Weighted cluster bounds for the Hubbard model with correlated hopping on the sawtooth chain at n = 2/3

Spin-½ electrons move on an infinite one-dimensional lattice with sites A and B in each cell. Each cell's bonds, with the far end's cell offset in brackets, are of two types:
  α (base): A–A(1)
  β (teeth): A–B, B–A(1)
Coordination numbers are 4 for A, and 2 for B.

  H = Σ_bonds [−t T_ij + κ(X_ij + X_ji)] + Σ_sites U d_i,

with T_ij = Σ_σ (c†_iσ c_jσ + h.c.), n_i = n_i↑ + n_i↓, d_i = n_i↑ n_i↓ and X_ij = Σ_σ (c†_iσ c_jσ + h.c.) n_i,−σ. Here t = 1, κ = 0.6 and U = 2. There are n = 2/3 electrons per site, or 4/3 per cell, and e is the ground-state energy per site. How well do clusters of 2 to 8 sites bound e from below?

Bounds are rounded outwards (lower ones down, upper ones up), and levels are rounded down unless marked “about”. Unless stated otherwise, gaps and percentages come from the printed numbers.

Single bonds. Sharing each site's terms equally among its bonds writes H − μ Σ n_i, with μ = 1.3, as a sum of two-site operators h.
  α, 1 per cell (1 = A, 2 = A): h = −T_12 + 0.6(X_12 + X_21) + 0.5(d_1 + d_2) − 0.325(n_1 + n_2). Its covalent and even ionic singlets form [[−0.65, −0.8], [−0.8, −0.15]]. With N = 0 to 4 electrons the lowest levels are 0, −1.325, −0.4 − 0.05√281 ≥ −1.2382, −0.675 and −0.3.
  β, 2 per cell (1 = A, 2 = B): h = −T_12 + 0.6(X_12 + X_21) + 0.5 d_1 + d_2 − 0.325 n_1 − 0.65 n_2. Its covalent and two ionic singlets form [[−0.975, −0.4√2, −0.4√2], [−0.4√2, −0.15, 0], [−0.4√2, 0, −0.3]]. The levels are 0, −1.5007, −1.4849, −0.7125 − 0.0125√305 ≥ −0.9309 and −0.45.
A cell has ⟨Σ n_i⟩ = 4/3, so e ≥ [−1.325 + 2 × (−1.5007) + 1.3 × 4/3]/2 ≥ −1.2966.

Upper bounds come from trial states. Uncorrelated sites, filled at random so as to minimize just the on-site terms, have energy 0. A Hartree–Fock state in a tripled cell (local spins up to 0.34, hardly any net spin, densities that differ by up to 0.17 on equivalent sites) gives e ≤ −0.6859. Matrix-product states of bond dimension 16, 40 and 100 give e ≤ −0.8151, −0.8182 and −0.8189. A gap is the distance from a lower bound to −0.8189, relative to the energy 0.8189 gained over the uncorrelated sites.

Anderson's clusters. Averaging a ground state over the lattice's symmetries keeps its energy and gives equivalent terms equal means. So if a cluster operator h has the same total coefficient, for each type of term, as one cell of H − μ Σ n_i, then 2e − (4/3)μ = ⟨h⟩, which is at least the lowest level λ of h over all sectors of particle number and Sᶻ. Each bound has its own best μ, and a cluster's means refer to a mixture of the lowest states of h with the right density. The table gives the lower bound on e when each total is shared equally, and when the shares are optimized. Sites are named by position, so B1 is site B of cell 1.
row | sites | shape | bonds | largest sector | equal weights | optimized | gap | seconds
(a) | A0 B0 A1 | triangle | 1α 2β | 9 | −1.1755 | −1.1755 | 44% | <0.1
(b) | A0 B0 A1 B1 | triangle, one dangling site | 1α 3β | 36 | −1.0234 | −0.9792 | 20% | 0.2
(c) | A0 B0 A1 B1 A2 | two triangles | 2α 4β | 100 | −0.9364 | −0.8783 | 7.3% | 0.2
(d) | A0 B0 A1 B1 A2 B2 | two triangles, one dangling site | 2α 5β | 400 | −0.9381 | −0.8716 | 6.4% | 1
(e) | A0 B0 A1 B1 A2 B2 A3 | three triangles | 3α 6β | 1225 | −0.9130 | −0.8534 | 4.2% | 2
(f) | A0 B0 A1 B1 A2 B2 A3 B3 | three triangles, one dangling site | 3α 7β | 4900 | −0.8927 | −0.8472 | 3.5% | 35
With equal weights (d) loses to some smaller cluster. Optimized, (c) with 5 sites beats every equal-weight row.

Number the sites as listed, from 1. Row (b) has bonds α 13, β 12 23 34. Its optimized weights, at μ = 0.73, round to
  h = −T_13 − 0.24 T_12 − 0.83 T_23 − 0.93 T_34 + 0.44 X_13 + 0.76 X_31 + 0.25 X_12 + 0.54 X_32 + 0.41 X_34 + 0.25 X_21 + 0.53 X_23 + 0.42 X_43 + 0.09 d_1 + 1.91 d_3 + 0.5 d_2 + 1.5 d_4 − 0.19 n_1 − 0.54 n_3 − 0.46 n_2 − 0.27 n_4.
With 0, 1, 2, … electrons the lowest levels are about 0.00, −2.10, −2.930, −2.933, −2.923, −2.66, −2.10, −0.41, 1.08. The proved minimum gives e ≥ [−2.9328 + 0.73 × 4/3]/2 ≥ −0.9798. A separate certificate, not shown, has less rounded coefficients, and its own minimum over all particle numbers gives −0.9792.

Row (c) has bonds α 13 35, β 12 23 34 45. Its optimized weights, at μ = 0.776, round to
  h = −(T_13 + T_35)/2 − 0.242(T_12 + T_45)/2 − 1.758(T_23 + T_34)/2 + 0.411(X_13 + X_53)/2 + 0.789(X_31 + X_35)/2 + 0.192(X_12 + X_54)/2 + 1.008(X_32 + X_34)/2 + 0.251(X_21 + X_45)/2 + 0.949(X_23 + X_43)/2 − 0.018(d_1 + d_5)/2 + 2.018 d_3 + 2(d_2 + d_4)/2 − 0.164(n_1 + n_5)/2 − 0.612 n_3 − 0.776(n_2 + n_4)/2.
The levels are about 0.00, −1.95, −2.72, −2.791, −2.791, −2.781, −2.792, −2.40, −1.74, −0.55, 0.90. The proved minimum gives e ≥ [−2.7917 + 0.776 × 4/3]/2 ≥ −0.8786. A separate certificate with less rounded coefficients gives −0.8783.

Row (e) has bonds α 13 35 57, β 12 23 34 45 56 67. In its certificate, at μ = 0.83, h is the sum over rows of the coefficient times the average of the operators.
operators | equal share | mean at equal shares (uncertified) | optimized coefficient, rounded
T_ij on α bonds, total −1:
  T_13, T_57 | 2/3 | 0.94 | −0.49
  T_35 | 1/3 | 0.48 | −0.51
T_ij on β bonds, total −2:
  T_12, T_67 | 1/3 | 1.09 | −0.11
  T_23, T_56 | 1/3 | 0.93 | −0.82
  T_34, T_45 | 1/3 | 0.67 | −1.07
d_i on A, total 2:
  d_1, d_7 | 1/2 | 0.03 | 0.04
  d_3, d_5 | 1/2 | 0.03 | 1.96
d_i on B, total 2:
  d_2, d_6 | 2/3 | 0.02 | 1.32
  d_4 | 1/3 | 0.01 | 0.68
X_ij on α bonds, total 1.2:
  X_13, X_75 | 1/3 | 0.20 | 0.15
  X_31, X_57 | 1/3 | 0.20 | 0.5
  X_35, X_53 | 1/3 | 0.09 | 0.55
X_ij on β bonds with i on A, total 1.2:
  X_12, X_76 | 1/3 | 0.27 | 0.1
  X_32, X_56 | 1/3 | 0.21 | 0.34
  X_34, X_54 | 1/3 | 0.14 | 0.76
X_ij on β bonds with i on B, total 1.2:
  X_21, X_67 | 1/3 | 0.26 | 0.12
  X_23, X_65 | 1/3 | 0.20 | 0.32
  X_43, X_45 | 1/3 | 0.10 | 0.76
n_i on A, total −0.83:
  n_1, n_7 | 1/2 | 0.67 | −0.08
  n_3, n_5 | 1/2 | 0.61 | −0.75
n_i on B, total −0.83:
  n_2, n_6 | 2/3 | 0.69 | −0.33
  n_4 | 1/3 | 0.70 | −0.5
The levels are about 0.00, −1.58, −2.41, −2.69, −2.814, −2.813, −2.812, −2.776, −2.75, −2.41, −2.22, −1.60, −0.99, −0.15, 0.68. The proved minimum gives e ≥ [−2.8140 + 0.83 × 4/3]/2 ≥ −0.8537. A separate certificate with less rounded coefficients gives −0.8534. Equal weights let ⟨T_13⟩ exceed ⟨T_35⟩ by 0.46, and the optimum brings both to about 0.68.

Reweighting (e) gains 0.0596, or 63% of its gap at equal weights. By the unrounded bounds of separate runs, reweighting only T_ij gives 47% of that gain, only X_ij gives 25%, only d_i gives 2% and only n_i gives 2%. Reweighting all but T_ij gives 38%, all but X_ij gives 73%, all but d_i gives 90% and all but n_i gives 74%.

The gap 0.0345 of (e) splits among the terms of H by the difference of their uncertified means:
term | coefficient per site | mean in the bound | in the best trial state | part of the gap
T_ij on α bonds | −0.5 | 0.67565 | 0.63641 | 0.0196
T_ij on β bonds | −1 | 0.84922 | 0.83867 | 0.0106
d_i on A | 1 | 0.02630 | 0.02732 | 0.0010
d_i on B | 1 | 0.01566 | 0.01772 | 0.0021
X_ij on α bonds | 0.6 | 0.13151 | 0.12736 | −0.0025
X_ij on β bonds with i on A | 0.6 | 0.19244 | 0.19406 | 0.0010
X_ij on β bonds with i on B | 0.6 | 0.16231 | 0.16678 | 0.0027

Result: −0.8472 ≤ e ≤ −0.8189, a gap of 3.5%. The lower bound comes from row (f), by a separate certificate that is not shown. The best mean-field energy found, −0.6859, is too high by 0.1330 to 0.1613.